A lower bound from overlapping impurity models for isobenzofuran in the Hubbard model

The molecule is C₈H₆O, with the SMILES c1ccc2cocc2c1. Its nine heavy atoms, numbered in that order, have one π orbital each, and the 10 bonds are 1–2–…–9, 1–9 and 4–8. The Hamiltonian is H = −t Σ hᵢⱼ + Σ εᵢnᵢ + U Σ nᵢ↑nᵢ↓, where hᵢⱼ = Σσ (c†ᵢσ cⱼσ + h.c.) hops along a bond. Here t = 1 and U = 1, so energies are in units of t. The site energy εᵢ is −2.5 on oxygen 6, and 0 elsewhere.

We bound E₀, the lowest energy of this finite lattice model with 10 π electrons, by writing H as small impurity models plus free electrons.

Bounds are rounded outwards (lower ones down, upper ones up). Gaps and their percentages come from the printed numbers.

The Hückel levels are −3.239, −2.055, −1.194, −1.167, −0.295, 0.627, 1.295, 1.334 and 2.194, so 10 free electrons close a shell below a gap of 0.922. The best determinant found gives −13.0151 and a Lanczos vector of spin 0 over 15,876 determinants gives E₀ ≤ −13.1575. The difference, 0.1424, serves as the correlation energy.

Let P be the spin-summed density matrix of free electrons at a temperature τ, with the two-electron atom 6 raised by U/2. For τ = 0.2, the best of seven tried for single atoms, the chemical potential is 0.18 and the occupations, each rounded from its full value, are over 1.99 (×4), 1.83, 0.16, 0.01 (×2) and under 0.01. In P, atom i is tied to just one other orbital, its bath fᵢ ∝ Σ Pᵢⱼcⱼ over j ≠ i. Since n↑n↓ = 0.5(n − 1)² + 0.5(n − 1), we take from H, for each atom, the two-orbital piece 0.5(nᵢ − 1)² − vΣσ(c†ᵢσfᵢσ + h.c.) + a(nᵢ − 1) + b(Σσ f†ᵢσfᵢσ − 1), with fᵢ normalized. What remains has no interaction, and the lowest energies of all the parts add up to a lower bound, although the fᵢ overlap. A piece's lowest energy is taken over all electron numbers. Below, fᵢ is row i of 100P, rounded and without its smallest entries, for the first of the equivalent atoms; v, a and b are tuned; and the slack is the piece's mean in the symmetry-averaged trial state less its bound.

atoms | fᵢ ∝ | v | a | b | energy ≥ | slack
1, 2 | 72c₉ + 59c₂ − 20c₄ − 20c₇ + 7c₆ + 5c₅ − 4c₈ − 3c₃ | 0.4 | −0.06 | −0.01 | −0.5890 | 0.017
3, 9 | 72c₂ + 52c₄ − 32c₉ − 7c₆ + 7c₇ − 3c₁ + 3c₈ | 0.3 | −0.28 | −0.26 | −0.4042 | 0.028
4, 8 | 65c₅ + 52c₃ + 46c₈ − 20c₁ − 16c₆ − 10c₇ − 4c₂ + 3c₉ | 0.84 | −0.27 | −0.13 | −1.4528 | 0.011
5, 7 | 65c₄ + 46c₆ − 41c₇ − 20c₂ − 10c₈ + 7c₉ + 5c₁ | 0.24 | −0.04 | −0.02 | −0.2914 | 0.032
6 | 46c₅ + 46c₇ − 16c₄ − 16c₈ + 7c₁ + 7c₂ − 7c₃ − 7c₉ | 0.55 | −1.77 | −0.22 | −1.5054 | 0.005

The 9 pieces add up to at least −6.9802. H's one-body matrix less theirs has eigenvalues e = −1.412, −0.789, 0.038, 0.386, 0.391, 0.397, 0.399, 0.811 and 1.407, and the remainder is Σ e(n − 1) over those orbitals, plus Σεᵢ + (U/2)(10 − 9) = −2. With 10 electrons Σ e(n − 1) is at least −4.400, so E₀ ≥ −2 − 4.4 − 6.9802 = −13.3802. The 9 pieces' slacks add up to 0.181, which is 81% of the 0.2227 between this and the upper bound. The pieces take so much hopping that the gap at the Fermi level shrinks from 0.922 to 0.006 in the remainder.

With P unrounded, τ sets how far the baths reach. A piece can also be a bond with its baths (orthogonalized to it and each other), any one-body terms and tuned shares of U. Each bound is found and verified in about 0.1 s for atoms and 0.6 s for bonds, and gaps are shares of the correlation energy.

τ | neighbours' share of Σ Pᵢⱼ², i ≠ j | E₀ ≥ from 9 atoms | gap | E₀ ≥ from 10 bonds | gap
0.1 | 83% | −13.3826 | 158% | −13.2099 | 37%
0.2 | 86% | −13.3714 | 150% | −13.2195 | 44%
0.3 | 89% | −13.3828 | 158% | −13.2317 | 52%
0.5 | 94% | −13.4571 | 210% | −13.2458 | 62%
0.7 | 97% | −13.5435 | 271% | −13.2606 | 72%
1 | 98% | −13.6284 | 331% | −13.2757 | 83%
2 | 99.8% | −13.7218 | 396% | −13.2998 | 100%

At τ = 0.1, the 13 connected triples with their baths (up to six orbitals, 20 s) give E₀ ≥ −13.1711, a gap of 9.6%. Without baths, the bounds and gaps are −14.8998 (1224%) for atoms, −14.3832 (861%) for bonds, −13.7852 (441%) for triples and −13.3598 (142%) for connected sets of four. At best, −13.1711 ≤ E₀ ≤ −13.1575.